Twelve quantum particles joined as two 5-cliques linked through 2 particles: bounds from springs

Twelve distinguishable particles of mass 1 move in the one-dimensional continuum at zero total momentum. They are bonded along 1–2, 1–3, 1–4, 1–5, 2–3, 2–4, 2–5, 3–4, 3–5, 4–5, 5–6, 6–7, 7–8, 8–9, 8–10, 8–11, 8–12, 9–10, 9–11, 9–12, 10–11, 10–12, 11–12, and H = Σpᵢ²/2mᵢ + Σ_bonds v(r), with ħ = 1. Bound the ground-state energy E for v = ln r and v = r.

Bounds are rounded outwards (lower ones down, upper ones up), and the constants in their formulas in the safe direction. Percentages come from the printed numbers.

If the kinetic energy is at least Σap², with each p conjugate to its bond, then E is at least the sum of the lowest levels e(a) of ap² + v. The naive split divides each particle's 1/2m equally among its bonds. Any springs kr²/2 on the bonds give a split that wastes nothing: if their ground state has ⟨r²⟩ = (1/2)D on a bond, then a = kD²/2 and p = Σₗ⟨rₗ·r⟩pₗ/⟨r²⟩ (optimized Hall–Post). In the tables D, a and e are rounded down in turn, and sums count each bond of a row. For k = 1 the normal modes' z = ω² solve (z − 1)(z − 5)⁶(z − 6)(z³ − 9z² + 18z − 2) = 0, and are 0.118, 1, 2.78, 5, 5, 5, 5, 5, 5, 6, 6.11, so Σω = ΣD ≈ 21.35.
bonds | naive a | D | a
1–2, 1–3, 1–4, 2–3, 2–4, 3–4, 9–10, 9–11, 9–12, 10–11, 10–12, 11–12 | 1/8 + 1/8 = 1/4 | 0.894427 | 0.399999
1–5, 2–5, 3–5, 4–5, 8–9, 8–10, 8–11, 8–12 | 1/8 + 1/10 = 9/40 | 0.872587 | 0.380704
5–6, 7–8 | 1/10 + 1/4 = 7/20 | 1.187935 | 0.705594
6–7 | 1/4 + 1/4 = 1/2 | 1.256901 | 0.789900

For v = ln r, scaling gives e(a) ≥ −0.529838 + (ln a)/2. The best springs obey k ∝ 1/D, solved by iteration (0.2 s) and rounded.
bond | naive e | e at k = 1 | tuned k | D | a | e
1–2 (×12) | −1.223 | −0.9880 | 0.98 | 0.90166 | 0.39836 | −0.9901
1–5 (×8) | −1.276 | −1.0128 | 1 | 0.88253 | 0.38942 | −1.0014
5–6 (×2) | −1.055 | −0.7042 | 0.58 | 1.52749 | 0.67663 | −0.7252
6–7 | −0.877 | −0.6478 | 0.51 | 1.73583 | 0.76834 | −0.6616
Summing over bonds gives E ≥ −27.871 (naive), −22.0146 (k = 1) and −22.0044 (tuned k). Parabolas α + 5.12 kr²/2 that touch v lie above it, so envelope theory gives Σα + (1/2)Σω ≤ −29.278 + 10.161 × √5.12, and E ≤ −6.286. A Gaussian with variances sD has ⟨H⟩ ≤ 2.5402/s + 11.5 ln s − 15.030, so E ≤ −20.896 at s = 0.221. Write it as exp(−ρ²/4s). Any function of this hyperradius ρ sees at most −0.92371∇² + 23 ln ρ − 41.528 in 11 dimensions, the operator that reproduces those terms, so E ≤ −21.065.
Thus −22.0044 ≤ E ≤ −21.065. Relative to ⟨T⟩ = 11.5, the three splits fall short by 59%, 8.3% and 8.2%, and the envelope misses by 129%. Tuning the springs closes 1% of the gap left at k = 1.

For v = r, scaling gives e(a) ≥ 1.01879 a^(1/3). The best springs obey k ∝ 1/√D, solved by iteration (0.2 s) and rounded.
bond | naive e | e at k = 1 | tuned k | D | a | e
1–2 (×12) | 0.641 | 0.75065 | 0.99 | 0.898026 | 0.399193 | 0.75014
1–5 (×8) | 0.619 | 0.73838 | 1 | 0.876846 | 0.384429 | 0.74078
5–6 (×2) | 0.717 | 0.90699 | 0.82 | 1.301263 | 0.694247 | 0.90210
6–7 | 0.808 | 0.94176 | 0.79 | 1.408157 | 0.783247 | 0.93911
Summing over bonds gives E ≥ 14.886 (naive), 17.67058 (k = 1) and 17.67123 (tuned k). Parabolas α + 1.73 kr²/2 that touch v lie above it, so envelope theory gives Σα + (1/2)Σω ≤ 6.887 + 10.465 × √1.73, and E ≤ 20.652. A Gaussian with variances sD has ⟨H⟩ ≤ 2.6163/s + 17.818 √s, so E ≤ 17.766 at s = 0.442. Functions of its hyperradius see at most −0.95139∇² + 5.4957 ρ in 11 dimensions, so E ≤ 17.748.
Thus 17.67123 ≤ E ≤ 17.748. Relative to the best upper bound, the three splits fall short by 16%, 0.44% and 0.43%, and the envelope misses by 16%. Tuning the springs closes under 1% of the gap left at k = 1.